Casimir bounds for Cr₁₂ as an elongated pentagonal bipyramid

All 12 sites are Cr³⁺ (s = 3/2). H = Σ J Sᵢ·Sⱼ over 25 bonds (model values, cm⁻¹):
J = 12 on the path 1–2–…–5, the path 6–7–…–10, 1–5, 1–6, 1–11, 2–7, 2–11, 3–8, 3–11, 4–9, 4–11, 5–10, 5–11, 6–10, 6–12, 7–12, 8–12, 9–12, 10–12
Bound E₀, the lowest of its 1.7×10⁷ energies, by splitting H into solvable pieces.

Bounds are rounded outwards (lower ones down, upper ones up). Gaps, the slack and its shares come from the printed numbers.

If H is a sum of pieces, E₀ is at least the sum of their lowest eigenvalues. S(A) sums the spins on the sites A, so S(A)² = Σ s(s+1) + 2Σ Sᵢ·Sⱼ. Two such spins of sizes a and b, coupled to c (written a ⊗ b → c), have S(A)·S(B) = [c(c+1) − a(a+1) − b(b+1)]/2. Images are under the 20 symmetries generated by (1 2)(3 5)(6 7)(8 10), (1 5 4 3 2)(6 10 9 8 7) and (1 6)(2 7)(3 8)(4 9)(5 10)(11 12).

Minimizing each bond, E₀ ≥ −25×12×(3/2)×(3/2 + 1) = −1125. That would need S₁₁·S(1…5) = −5×3.75 = −18.75, below its minimum −12.75.

A star is a site with some of its neighbours. A linear program shares the couplings among stars:
  6 S₁₁·S(1…5) ≥ −6×(3/2)×(15/2 + 1) = −76.5; likewise S₁₂·S(6…10)
  6 S₁·S(2,5,6,11) ≥ −6×(3/2)×(6 + 1) = −63 [10 images]
Pairs in several pieces get their full J: 2×6 = 12 on 1–2, 1–6, 1–11 (and pairs equivalent by symmetry). So E₀ ≥ −2×76.5 − 10×63 = −783. No weights do better: ⟨Sᵢ·Sⱼ⟩ = −2.25 on 1–2; −3.45 on 1–6; −2.55 on 1–11 (and images) obeys all such inequalities at this energy. But it makes S(1,2,11)² = 11.25 + 2×(−2.25 − 2×2.55) = −3.45, below its minimum 0.75.

Adding triangles:
  3 S₁·S(2,6) ≥ −3×(3/2)×(3 + 1) = −18 [20 images]
  3 S(1,2,11)² ≥ 3×(1/2)×(3/2) = 2.25 [10 images]
Pairs in several pieces get their full J: 6 + 2×3 = 12 on 1–2; 4×3 = 12 on 1–6; 2×6 = 12 on 1–11 (and pairs equivalent by symmetry). Subtract the squares' s(s+1) terms, 90×3.75 = 337.5. So E₀ ≥ −20×18 + 10×2.25 − 337.5 = −675. Bicliques such as S(1,3)·S(2,11) gain nothing.

S(A)², S(B)² and S(A)·S(B) commute, so mixed pieces are solvable too, bonded or not:
  −(7/10) S₁·S(2,3,7,10,12) + (1/8) S(2,3,7,10,12)² is least at 3/2 ⊗ 7/2 → 5: −(7/10)×(21/4) + (1/8)×(63/4) = −273/160 [20 images]
  −(3/20) S(1,2,6)·S(8,9,12) + (1/40) S(1,2,6)² + (1/8) S(8,9,12)² is least at 9/2 ⊗ 5/2 → 7: −(3/20)×(45/4) + (1/40)×(99/4) + (1/8)×(35/4) = 1/40 [20 images]
  −(1/10) S(1,2,8)·S(6,10,12) + (1/40) S(1,2,8)² + (1/10) S(6,10,12)² is least at 1/2 ⊗ 1/2 → 1: −(1/10)×(1/4) + (1/40)×(3/4) + (1/10)×(3/4) = 11/160 [20 images]
  (57/10) S₁·S(2,5,6,11) + (17/20) S(2,5,6,11)² is least at 3/2 ⊗ 5 → 7/2: (57/10)×(−9) + (17/20)×30 = −129/5 [10 images]
  −(3/10) S₁·S(6,7,10,12) + (1/10) S(6,7,10,12)² is least at 3/2 ⊗ 2 → 7/2: −(3/10)×3 + (1/10)×6 = −3/10 [10 images]
  (2/5) S₁·S₆ ≥ −(2/5)×(3/2)×(3/2 + 1) = −3/2; likewise S₂·S₇, S₃·S₈, S₄·S₉ and S₅·S₁₀
Pairs in several pieces get their full J: 2×57/10 + 4×1/4 + 4×1/5 + 4×1/20 − 2×7/10 = 12 on 1–2; 17/10 + 2×1/4 + 1/5 − 4×1/10 − 4×3/20 − 2×7/10 = 0 on 1–3; 2×57/10 + 2/5 + 4×1/4 + 4×1/20 − 4×1/10 − 2×3/10 = 12 on 1–6; 2×17/10 + 2×1/4 + 4×1/20 − 4×1/10 − 2×3/20 − 2×3/10 − 4×7/10 = 0 on 1–7; 4×1/4 + 2×1/20 − 2×1/10 − 6×3/20 = 0 on 1–8; 57/10 + 2×17/10 + 8×1/4 + 7×1/5 − 2×1/10 − 2×3/20 = 12 on 1–11; 17/10 + 4×1/4 − 4×1/10 − 4×3/20 − 3/10 − 2×7/10 = 0 on 1–12 (and pairs equivalent by symmetry). Subtract the squares' s(s+1) terms, 67×(15/4) = 1005/4. So E₀ ≥ −20×273/160 + 20×1/40 + 20×11/160 − 10×129/5 − 10×3/10 − 5×3/2 − 1005/4 = −552.

Any state's mean energy bounds E₀ from above. A collinear state with 3, 5, 6, 7, 9, 11 down frustrates 1–2, 3–11, 5–11, 6–7, 8–12, 10–12 and gives −19×27 + 6×27 = −351. In a coupled state Sᵢ acts as gᵢS(A) (projection theorem), with g = 1 at first. Joining A to B adds the energy K times the product S(A)·S(B), where K = Σ J gᵢgⱼ over the bonds between them:
  Align S(1,7) to 3: g = 1/2.
  Align S(2,6) to 3: g = 1/2.
  Align S(3,5) to 3: g = 1/2.
  Align S(8,10) to 3: g = 1/2.
  S(8,10) with S₁₂, 3 ⊗ 3/2 → 3/2: product (3.75 − 12 − 3.75)/2 = −6, K = 2×12×(1/2) = 12, energy −72; g scales by (12 − 6)/3.75 = 8/5 and −3/5.
  S(3,5) with S₁₁, 3 ⊗ 3/2 → 3/2: product (3.75 − 12 − 3.75)/2 = −6, K = 2×12×(1/2) = 12, energy −72; g scales by (12 − 6)/3.75 = 8/5 and −3/5.
  S(1,7) with S(2,6), 3 ⊗ 3 → 0: product (0 − 12 − 12)/2 = −12, K = 4×12×(1/2)×(1/2) = 12, energy −144.
  S(3,5,11) with S₉, 3/2 ⊗ 3/2 → 3: product (12 − 3.75 − 3.75)/2 = 2.25, K = 0, energy 0; g scales by 1/2 and 1/2.
  S(3,5,9,11) with S₄, 3 ⊗ 3/2 → 3/2: product (3.75 − 12 − 3.75)/2 = −6, K = 2×12×(2/5) + 12×(1/2) + 12×(−3/10) = 12, energy −72; g scales by (12 − 6)/3.75 = 8/5 and −3/5.
  S(3,4,5,9,11) with S(8,10,12), 3/2 ⊗ 3/2 → 0: product (0 − 3.75 − 3.75)/2 = −3.75, K = 2×12×(16/25)×(4/5) + 2×12×(4/5)×(4/5) + 12×(−3/5)×(4/5) = 21.888, energy −82.08.
So E₀ ≤ −3×72 − 144 − 82.08 = −442.08, with S = 0.

method | certified E₀ | relative gap to −483.66
25 bonds | ≥ −1125.00 | 133%
+ 162 stars | ≥ −783.00 | 62%
+ 10 triangles | ≥ −675.00 | 40%
+ 15 bicliques | ≥ −675.00 | 40%
85 pieces as above | ≥ −552.00 | 14%
best mixed pieces found on pairs, ≤ 6 connected sites, stars or bicliques (0.1 s) | ≥ −544.49 | 13%
SDP, ⟨O†O⟩ ≥ 0 for O linear in the spins (8 moments, <0.1 s) | ≥ −651.25 | 35%
SDP, O quadratic (155 moments, 0.1 s) | ≥ −505.88 | 4.6%
collinear | ≤ −351.00 | 27%
coupled | ≤ −442.08 | 8.6%
matrix-product state (80 multiplets kept, S = 0, 3 s) | ≤ −483.66 | 0

Uncertified ⟨Sᵢ·Sⱼ⟩, averaged over images, in the matrix-product state (coupled state in brackets): −1.80 (−1.56) on 1–2, −2.70 (−2.57) on 1–6, −0.88 (−0.84) on 1–11. The last split's slack, −483.66 + 552 = 68.34, divides among its pieces by how far their means in that state (from unrounded correlations) exceed their minima:
piece | mean | minimum | share with images
−0.7 S₁·S(2,3,7,10,12) + 0.125 S(2,3,7,10,12)² | −0.41 | −273/160 | 38%
5.7 S₁·S(2,5,6,11) + 0.85 S(2,5,6,11)² | −24.07 | −25.8 | 25%
−0.15 S(1,2,6)·S(8,9,12) + 0.025 S(1,2,6)² + 0.125 S(8,9,12)² | 0.49 | 0.025 | 14%
−0.1 S(1,2,8)·S(6,10,12) + 0.025 S(1,2,8)² + 0.1 S(6,10,12)² | 0.51 | 11/160 | 13%
−0.3 S₁·S(6,7,10,12) + 0.1 S(6,7,10,12)² | 0.18 | −0.3 | 7%
0.4 S₁·S₆ | −1.08 | −1.5 | 3%